Temple's bound with a proved gap for a 12-site piece of the triangular lattice in the Hubbard model

The sites, with one orbital each, lie on a triangular grid:

   1
 2   3   4   5
       6       7
 8   9  10  11
  12

The 16 nearest-neighbour bonds are 1–2–3–4–5, 8–9–10–11, 1–3, 3–6, 4–6, 5–7, 6–9, 6–10, 7–11, 8–12 and 9–12. The Hamiltonian is H = −t Σ hᵢⱼ + U Σ nᵢ↑nᵢ↓, where hᵢⱼ = Σσ (c†ᵢσ cⱼσ + h.c.) hops along a bond. Here t = 1 and U = 3, so energies are in units of t.

With six electrons and total spin 0, this finite lattice model has 15,730 multiplets, with energies E₀ ≤ E₁ ≤ …. We bound E₀ from both sides, using only products of the Hamiltonian with vectors.

Bounds are rounded outwards: lower ones (including Temple's ρ) down, and upper ones (the mean energies) up. Differences and percentages come from the printed numbers.

Temple's inequality says that a state with mean energy m and variance σ² gives E₀ ≥ m − σ²/(ρ − m), provided that m < ρ ≤ E₁. It follows from ⟨(H − E₀)(H − ρ)⟩ ≥ 0. A Ritz value for E₁ is an upper bound, so it can't serve as ρ. But the repulsion is positive, so no level Eⱼ falls as U grows, and at U = 0 all are known. The one-electron levels are −3.0397, −2.2143, −1.6494, −1 (twice), 0.5392, 0.8840, 1 (twice), 1.6751, 1.8051 and 2. Listing their occupations from the lowest up, the free singlets begin:

level | occupations | energy
E₀ | 222 | −13.8068
E₁–E₂ | 2211, 22101 | −13.1574
E₃–E₄ | 2121, 21201 | −12.5925
E₅–E₇ | 22011, 2202, 22002 | −12.5080
E₈–E₁₁ | 21111, 2112, 21102 | −11.9431
E₁₂–E₁₃ | 1221, 12201 | −11.7671
E₁₄ | 221001 | −11.6182
E₁₅–E₁₇ | 20211, 2022, 20202 | −11.3782
E₁₈–E₁₉ | 21012, 21021 | −11.2937
E₂₀ | 2210001 | −11.2734
E₂₁–E₂₂ | 22100001, 221000001 | −11.1574
E₂₃–E₂₆ | 12111, 1212, 12102 | −11.1177
E₂₇ | 212001 | −11.0533
E₂₈–E₂₉ | 220101, 220011 | −10.9688
E₃₀–E₃₁ | 20112, 20121 | −10.7288

The free E₁ gives ρ = −13.158, but at U = 3 the best trial state has m = −12.134447, which is above it. So start from E₃₀ ≥ −10.729 and raise U in steps, with the start and the steps planned from the numerical low spectrum up to the final U. Eⱼ ≥ x means that at most j levels lie below x, so finding i of them in a window under x leaves at most j − i below the window, there and at all larger U. Residuals verify each value to 10⁻⁴ (1.5 s in all, without the planning).

U | known | eigenvalues found below that | conclusion
0.25 | E₃₀ ≥ −10.729 | −10.7329, −10.7656, −10.8501, −10.9009, −10.9143, −10.9378, −10.9421, −10.9635, −10.9635, −11.0522, −11.0906, −11.0997, −11.1566, −11.1779, −11.1851 | E₁₅ ≥ −11.186
0.5 | E₁₅ ≥ −11.186 | −11.1920 | E₁₄ ≥ −11.193
0.75 | E₁₄ ≥ −11.193 | −11.1995, −11.2124, −11.3469, −11.3583, −11.4243, −11.4422 | E₈ ≥ −11.443
1.3 | E₈ ≥ −11.443 | −11.4553, −11.5947, −11.6146, −11.7218, −11.7453 | E₃ ≥ −11.746
2 | E₃ ≥ −11.746 | −11.7966, −11.8253 | E₁ ≥ −11.826

So ρ = −11.826 is valid at U = 3, whereas such a chain from E₂₇ or E₂₈ is estimated to end near −12.01. The trial states are Lanczos vectors grown from the free ground singlet, which has Σ⟨nᵢ↑nᵢ↓⟩ = 4×0.0490 + 2×0.1362 + 2×0.0440 + 2×0.0474 + 0.0577 + 0.0792 = 0.7881, and so m ≈ −13.8068 + 3×0.7881. The tridiagonal matrix begins with −11.44, −3.82, −0.12, −0.68, 4.55 on its diagonal and 2.18, 3.22, 6.17, 6.24 beside it. Lehmann's bound is Temple's for the vector of the same Krylov space that makes it highest. Widths are shares of the 0.692 that m gains in all.

Lanczos steps | m ≥ E₀ | σ² | ρ − m | Temple | width | Lehmann | width
0 | −11.442 | 4.75 | −0.384 | no bound | – | no bound | –
1 | −12.022 | 0.686 | 0.196 | −15.6 | 517% | −15.3 | 474%
2 | −12.085 | 0.219 | 0.259 | −12.94 | 124% | −12.72 | 92%
3 | −12.112 | 0.133 | 0.286 | −12.58 | 68% | −12.37 | 37%
4 | −12.124 | 0.0595 | 0.298 | −12.33 | 30% | −12.24 | 17%
6 | −12.1326 | 0.00998 | 0.3066 | −12.166 | 4.8% | −12.151 | 2.7%
8 | −12.1341 | 0.00161 | 0.3081 | −12.1394 | 0.77% | −12.1373 | 0.46%
10 | −12.13437 | 0.000323 | 0.30837 | −12.1355 | 0.16% | −12.13494 | 0.082%
12 | −12.13442 | 0.000076 | 0.30842 | −12.13467 | 0.036% | −12.13455 | 0.019%
15 | −12.134442 | 0.000022 | 0.308442 | −12.134514 | 0.010% | −12.134466 | 0.0035%
20 | −12.134447 | 0.00000032 | 0.308447 | −12.134449 | 0.00029% | −12.134449 | 0.00029%

Taking E₀ ≈ −12.134447, after three steps the upper bound is off by 0.022 and Temple's by 0.45. The inequality allows the admixed states to sit at ρ, 0.308 above E₀, while their typical excitation energy σ²/(m − E₀) is 0.133/0.022 ≈ 6.0. The numerical E₁ ≈ −11.382 in place of ρ would narrow Temple's last bracket by a factor of 2.44. Temple's result is −12.134449 ≤ E₀ ≤ −12.134447. This singlet is nondegenerate, with the next at least 0.308447 higher.